Pairing of 36 active electrons in shells of a spherical metal cluster: quasi-spin bounds

Above four frozen levels, the model keeps six levels (1f, 2p, 1g, 2d, 1h, 3s) at ε = 0, 1.1, 1.8, 3.4, 3.9, 4 (in model units), with room for Ω = 7, 3, 9, 5, 11, 1 time-reversed pairs. All 36 electrons are paired (seniority 0). With p_j pairs in level j, and S₊ = Σ S_j₊ creating a pair in any state,
H = 2.2 p₂ + 3.6 p₃ + 6.8 p₄ + 7.8 p₅ + 8 p₆ − G S₊S₋, G = 0.2.
Bound the lowest energy E in this sector.

Bounds are rounded outwards (lower ones down, upper ones up), and the terms that go into them to the safe side. Gaps come from the printed numbers, unless stated otherwise.

The levels are quasi-spins 7/2, 3/2, 9/2, 5/2, 11/2, 1/2, with S_j₊S_j₋ = p_j(Ω_j − p_j + 1). The Fermi sea p = (7, 3, 8, 0, 0, 0) gives E ≤ 35.4 − 0.2·(7·1 + 3·1 + 8·2) = 30.2. The total quasi-spin is ≤ 18, so its Casimir gives S₊S₋ ≤ 18·19 = 342 and E ≥ 35.4 − 0.2·342 = −33. The state φ that attains 342 fills each level to 1/2, and has energy (1/2)·166.8 − 68.4 ≤ 15.00.

Schur complement. The state φ draws 18 of 36 places without replacement, so its energy variance is (18·18/35)·[1095.6/36 − (166.8/36)²] ≤ 82.996. Orthogonal to φ the quasi-spin is ≤ 17, so S₊S₋ ≤ 17·18 and H ≥ 35.4 − 0.2·306 = −25.8. The lower root of (15 − E)(−25.8 − E) = 82.996 gives E ≥ −27.75.

Pair vibrations (RPA). Close the lowest three levels, with 19 pairs and energy 39. Let b = S_j₋/√Ω_j above and S_j₊/√Ω_j below. Then b†b is at most the number of excitations and [b, b†] ≤ 1, so Bogoliubov's sum of squares for true bosons, if stable, still bounds H from below. Give the bosons the coupling 0.063, and bound the other 0.137 of G by the Casimir. The modes solve
7/z + 3/(z − 2.2) + 9/(z − 3.6) + 5/(6.8 − z) + 11/(7.8 − z) + 1/(8 − z) = 1/0.063.
At z = 5.033 the left side is at most 1.3909 + 1.0590 + 6.2806 + 2.8297 + 3.9755 + 0.3371 < 1/0.063, so this chemical potential is stable, and the roots below that are ≤ 0.391, 2.377 and 5.033. Their shifts from the closed levels give the zero-point energy, and the missing pair counts at the chemical potential, so E ≥ 39 − 5.033 − (0.391 − 0) − (2.377 − 2.2) − (5.033 − 3.6) − 0.137·342 ≥ −14.89.

Barta. No off-diagonal element of H is positive, so E is at least the least local energy Hψ/ψ of any ψ > 0. With the amplitude Π x_j^p_j on each placement of the 18 pairs, Hψ/ψ = Σ 2ε_j p_j − G[18 + (Σ p_j/x_j)(Σ (Ω_j − p_j) x_j)]. For x = 1, 0.896, 0.752, 0.434, 0.424, 0.424, the five lowest of the 3,210 fillings p and the highest are
(1, 0, 0, 5, 11, 1): 127.8 − 0.2·(18 + 40.823·15.456) ≥ −2.00
(7, 3, 3, 5, 0, 0): 51.4 − 0.2·(18 + 25.859·9.6) ≥ −1.85
(7, 3, 8, 0, 0, 0): 35.4 − 0.2·(18 + 20.987·8.01) ≥ −1.83
(7, 2, 4, 5, 0, 0): 52.8 − 0.2·(18 + 26.0721·9.744) ≥ −1.61
(7, 3, 4, 4, 0, 0): 48.2 − 0.2·(18 + 24.884·9.282) ≥ −1.60
(0, 3, 9, 0, 5, 1): 86 − 0.2·(18 + 29.468·11.714) ≥ 13.36
So E ≥ −2.00.

Two-level pieces. Write H as a sum of five pieces, each with one step of the spectrum and a share of G, so that E is at least the sum of their minima. With q pairs above level k, a piece is tridiagonal in q, for two quasi-spins that Perron–Frobenius makes maximal.
k | piece | quasi-spins | q | lowest ≥
1 | 2.2 q − 0.038 S₊S₋ | 7/2, 29/2 | 11 to 18 | 14.855
2 | 1.4 q − 0.034 S₊S₋ | 5, 13 | 8 to 18 | 3.829
3 | 3.2 q − 0.098 S₊S₋ | 19/2, 17/2 | 0 to 17 | −13.019
4 | 1 q − 0.028 S₊S₋ | 12, 6 | 0 to 12 | −5.546
5 | 0.2 q − 0.002 S₊S₋ | 35/2, 1/2 | 0 to 1 | −0.655
Piece 1 has diagonal (15.992, 17.736, 19.632, 21.68, 23.88, 26.232, 28.736, 31.392) and off-diagonal −0.038·(√1512, √2652, √3360, 60, √3360, √2652, √1512). Shifted by −14.855, its pivots are 1.14, 0.961, 0.791, 0.692, 1.51, 8.16, 13.4, 16 > 0.
Piece 5 has diagonal (−0.648, −0.448) and off-diagonal −0.002·(18). Shifted by 0.655, its pivots are 0.00700, 0.022 > 0.
Summing all five, E ≥ −0.54.

The projected BCS state (S₁₊ + 0.75 S₂₊ + 0.61 S₃₊ + 0.38 S₄₊ + 0.33 S₅₊ + 0.32 S₆₊)¹⁸|0⟩/18! has a squared norm of about 14.8, the t¹⁸ coefficient of (1 + t)⁷ (1 + 0.5625 t)³ (1 + 0.3721 t)⁹ (1 + 0.1444 t)⁵ (1 + 0.1089 t)¹¹ (1 + 0.1024 t). It has ⟨p⟩ ≈ 5.57, 2.05, 5.26, 1.73, 3.12, 0.271 and, from unrounded values, Σ 2ε_j⟨p_j⟩ ≤ 61.7157 and ⟨S₊S₋⟩ ≥ 289.5488, so E ≤ 61.7157 − 0.2·289.5488 ≤ 3.806. Barta's least and greatest local energies Hψ/ψ for a converged ψ > 0 (3,210 components, 0.1 s) give 3.794 ≤ E ≤ 3.795, with ⟨p⟩ ≈ 5.57, 2.05, 5.28, 1.72, 3.10, 0.271. That upper bound is a gain of 26.405 on the sea, of which this projected state misses 0.042%.

The column G = 0.2 gives the gap from each lower bound above to 3.795, as a share of that gain. The other two use their own gains, and retuned, unrounded bounds.
method | G = 0.05 | G = 0.2 | G = 0.8 | time
Casimir | 2956% | 139% | 22% | <1 ms
Schur | 2943% | 119% | 9.6% | <1 ms
bosons | 42% | 71% | 13% | 0.1 s
Barta | 450% | 22% | 0.97% | 80 ms
two-level pieces | 211% | 16% | 0.61% | 0.1 s